The transverse-field Ising model on a 10-site fragment of the simple cubic lattice, at Γ = 1

With Pauli matrices on 10 sites, H = C − Γ Σ Xᵢ and C = Σ J ZᵢZⱼ over 12 bonds:
J = 1 on 1–4, 2–4, 3–4, 4–9, 6–7, 7–8, 7–10
J = −1 on 3–6, 4–5, 4–7, 5–8, 9–10
Bound the lowest energy E₀.

Bounds are rounded outwards (lower ones down, upper ones up), and the values g(b) are rounded down before they are summed. Errors come from the printed bounds.

C is least, −10, in 6 configurations, such as {4,5,7} down, which frustrates 5–8. So −10 − 10×1 = −20 ≤ E₀ ≤ −10. Give each site half of its bonds' energy, of size at most ½Σ|J|. Xᵢ anticommutes with that, so E₀ ≥ −2×√(1² + 0.5²) − 6×√(1² + 1²) − √(1² + 2²) − √(1² + 3²) ≥ −16.120.

No off-diagonal element is positive, so E₀ ≥ min Hψ/ψ over configurations, for any ψ > 0 (Barta). Take ψ = r^(C/2) with r = 0.702. If flipping site i raises C by 2bᵢ, then Hψ/ψ = Σ g(bᵢ) with g(b) = −b/2 − 0.702ᵇ, which is at least −3.12 at b = 6, −2.243 at 4, −1.493 at 2, −1.202 at 1, −1 at 0, −0.925 at −1, −1.03 at −2, −2.118 at −4, −5.356 at −6. The worst configuration at each value of C:
C | configurations | down spins of the worst | Hψ/ψ
−10 | 6 | {4,5,7} | g(6) + g(4) + 4g(2) + 2g(1) + 2g(0) ≥ −15.739
−8 | 12 | {1,4,5,7} | 2g(4) + 4g(2) + g(1) + 2g(0) + g(−1) ≥ −14.585
−6 | 62 | {4,7,8} | g(4) + 5g(2) + 2g(1) + 2g(−2) ≥ −14.172
−4 | 112 | {1,4,7,8} | 6g(2) + g(1) + g(−1) + 2g(−2) ≥ −13.145
−2 | 188 | {4,5} | g(4) + 2g(2) + 2g(1) + 3g(0) + g(−2) + g(−4) ≥ −13.781
0 | 264 | {1,4,5} | 3g(2) + g(1) + 3g(0) + g(−1) + g(−2) + g(−4) ≥ −12.754
2 | 188 | {5,7} | 3g(2) + 3g(0) + 2g(−1) + g(−2) + g(−6) ≥ −15.715
4 | 112 | {1,3,4} | g(2) + g(1) + 3g(0) + g(−1) + 3g(−2) + g(−4) ≥ −11.828
6 | 62 | {5,6,7} | g(2) + 3g(0) + 2g(−1) + 3g(−2) + g(−6) ≥ −14.789
8 | 12 | {1,3,4,9} | g(1) + 2g(0) + g(−1) + 4g(−2) + 2g(−4) ≥ −12.483
10 | 6 | {1,2,3,4,9} | 2g(0) + 2g(−1) + 4g(−2) + g(−4) + g(−6) ≥ −15.444
So Barta's bound is E₀ ≥ −15.739.

The eigenvector certifies −13.76210 ≤ E₀ ≤ −13.76209. It has mean X ≈ 0.60, and weight ≈ 0.48 on the 6 minima of C. Optimized Barta and Rayleigh bounds, with sizes counted after symmetry, and errors from that upper end relative to the 3.76209 that it gains below −10:
  log ψ ∝ C (1 parameter): −15.735 (52%) and −13.419 (9.1%)
  a weight per bond (8 parameters): −15.178 (38%) and −13.553 (5.6%)
  + ZᵢZⱼ at distance 2 (20 parameters, 0.1 s): −14.198 (12%) and −13.701 (1.6%)
  + all ZᵢZⱼ (25 parameters): −14.100 (9.0%) and −13.717 (1.2%)
  + any function of each bᵢ (31 parameters, 0.1 s): −13.888 (3.3%) and −13.743 (0.51%)
Minimizing ⟨H⟩ subject only to ⟨O†O⟩ ≥ 0 needs no enumeration. It gives −14.127 (9.7%; 82 moments) with O spanned by 1 and single Paulis, −14.127 (9.7%; 146 moments) with bond ZZ too and −13.794 (0.85%; 665 moments, 0.3 s) with all bond strings.

The two simple lower bounds at other fields, each retuned, with wC shared out among the sites and the rest bounded by C's minimum:
Γ | w | anticommutation ≥ | r | Barta ≥ | E₀ ≤
0.25 | 0.3 | −11.52 | 0.54 | −11.09 | −10.50
3 | 1 | −32.91 | 0.8553 | −32.70 | −31.03
10 | 1 | −100.97 | 0.9515 | −100.88 | −100.30